The third gap of the optical superlattice 8 cos 2x − 15 cos 10x

An atom on the infinite line has H = −d²/dx² + V with V = 8 cos 2x − 15 cos 10x, of period π, in recoil units. Bound the gap between bands 3 and 4.

Bounds are rounded outwards (lower ones down, upper ones up). Percentages, and bounds on the gap for this V, come from the printed numbers.

V is even, so by Floquet theory gap n lies between the levels aₙ and bₙ that grow out of cos nx and sin nx. Here they are a₃ and b₃, of antiperiod π. Subdividing the period proves V ≥ v = −21.6, against −23 from the amplitudes alone.

a₃ is the second level among cos x, cos 3x, cos 5x, …, where
V cos x = 4 cos x + 4 cos 3x − 7.5 cos 9x − 7.5 cos 11x
V cos 3x = 4 cos x + 4 cos 5x − 7.5 cos 7x − 7.5 cos 13x
V cos 5x = 4 cos 3x − 7.5 cos 5x + 4 cos 7x − 7.5 cos 15x
V cos 7x = −7.5 cos 3x + 4 cos 5x + 4 cos 9x − 7.5 cos 17x
V cos 9x = −7.5 cos x + 4 cos 7x + 4 cos 11x − 7.5 cos 19x
Twice the mean of f(H − E)g, for f and g up to cos 9x, is the matrix

  [5 − E, 4, 0, 0, −7.5]
  [4, 9 − E, 4, −7.5, 0]
  [0, 4, 17.5 − E, 4, 0]
  [0, −7.5, 4, 49 − E, 4]
  [−7.5, 0, 0, 4, 81 − E]

At E = 8.69 its pivots in Gaussian elimination (exact in sign) are −3.69, 4.65, 5.37, 7.83 and −2.03. As two are negative, min–max gives a₃ < 8.69. On the omitted waves H − E ≥ q² + v − E, where q ≥ 11 is the wave number. So the Schur complement is at least the matrix minus Σ uuᵀ/(q² + v − E), with u each wave's column of couplings. For the lower bound take E = 8.24:

omitted | u | denominator
cos 11x | (−7.5, 0, 0, 0, 4) | 121 − 21.6 − 8.24 = 91.16
cos 13x | (0, −7.5, 0, 0, 0) | 169 − 21.6 − 8.24 = 139.16
cos 15x | (0, 0, −7.5, 0, 0) | 225 − 21.6 − 8.24 = 195.16
cos 17x | (0, 0, 0, −7.5, 0) | 289 − 21.6 − 8.24 = 259.16
cos 19x | (0, 0, 0, 0, −7.5) | 361 − 21.6 − 8.24 = 331.16

The entries that change are
(1, 1): −3.24 − 56.25/91.16 ≈ −3.857047
(1, 5): −7.5 + 30/91.16 ≈ −7.170908
(2, 2): 0.76 − 56.25/139.16 ≈ 0.355789
(3, 3): 9.26 − 56.25/195.16 ≈ 8.971775
(4, 4): 40.76 − 56.25/259.16 ≈ 40.542953
(5, 5): 72.76 − 16/91.16 − 56.25/331.16 ≈ 72.414627

The pivots become −3.86, 4.50, 5.42, 7.08 and 0.915. As only one is negative, a₃ ≥ 8.24.

b₃ is the second level among sin x, sin 3x, sin 5x, …, where
V sin x = −4 sin x + 4 sin 3x + 7.5 sin 9x − 7.5 sin 11x
V sin 3x = 4 sin x + 4 sin 5x + 7.5 sin 7x − 7.5 sin 13x
V sin 5x = 4 sin 3x + 7.5 sin 5x + 4 sin 7x − 7.5 sin 15x
V sin 7x = 7.5 sin 3x + 4 sin 5x + 4 sin 9x − 7.5 sin 17x
V sin 9x = 7.5 sin x + 4 sin 7x + 4 sin 11x − 7.5 sin 19x
Up to sin 9x the matrix is

  [−3 − E, 4, 0, 0, 7.5]
  [4, 9 − E, 4, 7.5, 0]
  [0, 4, 32.5 − E, 4, 0]
  [0, 7.5, 4, 49 − E, 4]
  [7.5, 0, 0, 4, 81 − E]

At E = 8.51 its pivots are −11.5, 1.88, 15.5, 1.34 and −13.6. As two are negative, b₃ < 8.51. For the lower bound take E = 8.08:

omitted | u | denominator
sin 11x | (−7.5, 0, 0, 0, 4) | 121 − 21.6 − 8.08 = 91.32
sin 13x | (0, −7.5, 0, 0, 0) | 169 − 21.6 − 8.08 = 139.32
sin 15x | (0, 0, −7.5, 0, 0) | 225 − 21.6 − 8.08 = 195.32
sin 17x | (0, 0, 0, −7.5, 0) | 289 − 21.6 − 8.08 = 259.32
sin 19x | (0, 0, 0, 0, −7.5) | 361 − 21.6 − 8.08 = 331.32

The entries that change are
(1, 1): −11.08 − 56.25/91.32 ≈ −11.69597
(1, 5): 7.5 + 30/91.32 ≈ 7.82852
(2, 2): 0.92 − 56.25/139.32 ≈ 0.51625
(3, 3): 24.42 − 56.25/195.32 ≈ 24.13201
(4, 4): 40.92 − 56.25/259.32 ≈ 40.70309
(5, 5): 72.92 − 16/91.32 − 56.25/331.32 ≈ 72.57502

The pivots become −11.7, 1.88, 15.6, 1.76 and 3.47. As only one is negative, b₃ ≥ 8.08.

So −0.27 ≤ a₃ − b₃ ≤ 0.61, which leaves even its sign open. With other numbers of waves in each sector:

waves | b₃ | a₃ | uncertainty/gap | time
2 | [1.3, 10.3] | [3.3, 11.5] | 1.0×10⁴% | 2 ms
3 | [6.9, 9.6] | [7.0, 10.1] | 3401% | 2 ms
4 | [8.07, 8.55] | [8.13, 8.93] | 751% | 2 ms
5 | [8.08, 8.51] | [8.24, 8.69] | 516% | 2 ms
6 | [8.10, 8.46] | [8.29, 8.52] | 346% | 2 ms
7 | [8.145, 8.158] | [8.312, 8.363] | 38% | 2 ms
8 | [8.1463, 8.1519] | [8.3168, 8.3235] | 7.2% | 2 ms
9 | [8.14679, 8.14715] | [8.31731, 8.31807] | 0.66% | 2 ms
10 | [8.14680, 8.14707] | [8.31734, 8.31767] | 0.35% | 2 ms
11 | [8.14680, 8.14702] | [8.31735, 8.31749] | 0.21% | 3 ms
12 | [8.1468147, 8.1468191] | [8.317361, 8.317382] | 0.015% | 3 ms
13 | [8.1468148, 8.1468163] | [8.3173623, 8.3173641] | 0.0019% | 3 ms
14 | [8.14681493, 8.14681498] | [8.31736235, 8.31736247] | 0.00010% | 3 ms

The gap therefore lies in [0.17054737, 0.17054754]. Against a₃ ≈ 8.3174, the upper bound from five waves, 8.6840, is 0.3666 too high and the lower one, 8.2424, is 0.0750 too low. Using the smallest denominator throughout would leave it 0.2280 too low. Aronszajn's projection of V − v on the same waves leaves it 0.0635 too low.

Perturbatively, a₃ − b₃ is about twice the amplitude for scattering from wave number −3 to 3. Keeping only forward steps:
−3 → −1 → 1 → 3: 4×4×4/(8×8) ≈ 1.00
Twice that is about 2.00, which is 11.7 times the true value.

Changing one amplitude:

amplitude of cos 10x | a₃ − b₃
15 | [2.92, 2.93]
0 | [1.40, 1.41]
−7.5 | [0.735, 0.736]
−15 | [0.170, 0.171]
−30 | [−0.513, −0.512]
−45 | [−0.645, −0.644]

The change of sign proves that gap 3 closes for some amplitude between −30 and −15.